Certified bond orders and charges of 6-vinylfulvene in the Pariser–Parr–Pople model

The molecule is C₈H₈, with the SMILES C=CC=C1C=CC=C1. Its eight carbons, numbered in that order, have one π orbital each, and the eight bonds are 1–2–…–8 and 4–8. The Hamiltonian is H = −t Σ hᵢⱼ + U Σ nᵢ↑nᵢ↓ + Σ Vᵢⱼ(nᵢ − 1)(nⱼ − 1), where hᵢⱼ = Σσ (c†ᵢσ cⱼσ + h.c.) hops along a bond. Here t = 2.4 eV and U = 8 eV. The geometry is idealized as flat, with bonds of 1.4 Å, regular rings, radial bonds from the rings and 120° angles in the chains; 1–2–3–4 and 2–3–4–8 are trans. The last sum has each pair of atoms once. At r Å apart, Vᵢⱼ is the screened form U/(2√(1 + 0.6117r²)) rounded to 0.01 eV, which at the shortest distances gives 2.70 eV at 1.40 Å, 1.97 eV at 2.265 Å and 1.87 eV at 2.42 Å.

Consider the lowest state of this finite lattice model with eight π electrons and total spin S = Sᶻ = 0, or the equal mixture if there are several. We bound its expectation values of 12 local operators X, such as h₁₂, n₅, n₁↑n₁↓ and S₁·S₂. A bond's order is ⟨hᵢⱼ⟩/2.

Bounds are rounded outwards (lower ones down, upper ones up, after a tiny safety margin that can shift even round values). Ratios and percentages come from the printed numbers.

The Hückel levels are −5.196, −3.537, −1.846, −1.483, 0.391, 3.033, 3.883 and 4.756 eV, so eight free electrons close a shell below a gap of 1.874 eV. Atom by atom, the frontier orbitals are (0, 0, 0, 0, 0.60, 0.37, −0.37, −0.60) at −1.483 eV and (0.60, −0.10, −0.58, 0.19, 0.27, −0.24, −0.24, 0.27) at 0.391 eV. A Lanczos vector of spin 0 over 4900 determinants shows that the lowest singlet has ⟨H⟩ ≤ −14.9421 eV, against −13.1250 eV for the best determinant found, a correlation energy of 1.8171 eV. So that singlet's ⟨X⟩ lies between the least and greatest values over all moments that obey its ceiling on ⟨H⟩, make ⟨A†B⟩ a positive semidefinite matrix, and have ⟨A†Z⟩ = 0 for Z = Σnᵢ − 8 and the total Sᶻ and S⁺. They are also invariant under spin rotations. A and B run over 1, cᵢσ, nᵢ, nᵢ↑nᵢ↓, cᵢ↑cᵢ↓ and the spins Sᵢ and the families below, together with adjoints, spin-rotated images and i ↔ j.

level | added | moments | ⟨H⟩ ≥ | room under the ceiling | room/correlation energy | seconds for all X
1 | nᵢ↓cᵢ↑ on the 8 atoms | 296 | −16.8819 | 1.9398 | 107% | 3.4
2 | c†ᵢσ cⱼσ′ and cᵢσ cⱼσ′ on the 8 bonds | 629 | −16.2375 | 1.2954 | 71% | 16
3 | Sᶻᵢcⱼ↑ + S⁻ᵢcⱼ↓ on the 8 bonds; nᵢcⱼ↑ on the 8 bonds; c†ⱼ↓cᵢ↑cᵢ↓ on the 8 bonds | 1907 | −15.3273 | 0.3852 | 21% | 180
4 | stationarity conditions, ⟨[H, A†B]⟩ = 0, true of any eigenstate, for A and B of the form cᵢ↑ or nᵢ↓cᵢ↑ | 2011 | −15.3273 | 0.3852 | 21% | 200

Each end of each interval on ⟨X⟩ has its own verified certificate.

X | free electrons | level 1 | level 2 | level 3 | level 4 | trial state
h₁₂ | 1.652 | [0.05, 2.00] | [0.33, 1.98] | [0.893, 1.853] | [0.893, 1.852] | 1.567
h₂₃ | 1.084 | [−0.19, 1.91] | [0.04, 1.82] | [0.418, 1.490] | [0.419, 1.490] | 0.865
h₃₄ | 1.266 | [−0.18, 1.89] | [0.19, 1.81] | [0.722, 1.651] | [0.723, 1.646] | 1.383
h₄₅ | 0.981 | [−0.28, 1.84] | [0.02, 1.71] | [0.301, 1.373] | [0.311, 1.370] | 0.737
h₄₈ | 0.981 | [−0.28, 1.84] | [0.02, 1.71] | [0.300, 1.372] | [0.310, 1.368] | 0.736
h₁₂ − h₄₈ | 0.671 | [−1.24, 1.96] | [−0.92, 1.66] | [−0.206, 1.343] | [−0.205, 1.333] | 0.831
n₃ | 0.727 | [0.35, 1.55] | [0.48, 1.43] | [0.678, 1.195] | [0.793, 1.071] | 0.926
n₅ | 1.118 | [0.42, 1.63] | [0.55, 1.50] | [0.778, 1.299] | [0.889, 1.180] | 1.053
n₁↑n₁↓ | 0.143 | [−0.01, 0.58] | [−0.01, 0.48] | [0.012, 0.280] | [0.034, 0.218] | 0.114
n₅↑n₅↓ | 0.312 | [−0.01, 0.65] | [−0.01, 0.53] | [0.035, 0.364] | [0.058, 0.308] | 0.186
S₁·S₂ | −0.256 | [−0.73, 0.73] | [−0.68, 0.07] | [−0.580, −0.179] | [−0.580, −0.179] | −0.445
S₄·S₈ | −0.090 | [−0.70, 0.70] | [−0.57, 0.23] | [−0.375, 0.081] | [−0.375, 0.081] | −0.080

No level proves that bond 1–2 has a higher order than 4–8, that the interaction lowers ⟨n₁↑n₁↓⟩, that the interaction lowers ⟨S₁·S₂⟩, that atom 5 has a negative π charge or that atom 3 has a positive π charge, as in the trial state. Subtracting level 4's intervals of h₁₂ and h₄₈ would give [−0.475, 1.542], 1.31 times as wide as bounding the difference itself. Stationarity narrows the intervals by 0% for S₁·S₂ up to 46% for n₃.

A worse trial state raises the ceiling. At level 3 the interval for h₄₈ then grows like this:

ceiling raised by | room | interval | width/√room
0 | 0.3852 | [0.300, 1.372] | 1.7
0.4 | 0.7852 | [0.080, 1.563] | 1.7
1 | 1.3852 | [−0.158, 1.736] | 1.6
6 | 6.3852 | [−1.278, 2.001] | 1.3

From the first row to the third, the width goes as the room to the power 0.44, near the ½ expected if the least energy at fixed ⟨X⟩ is quadratic in ⟨X⟩.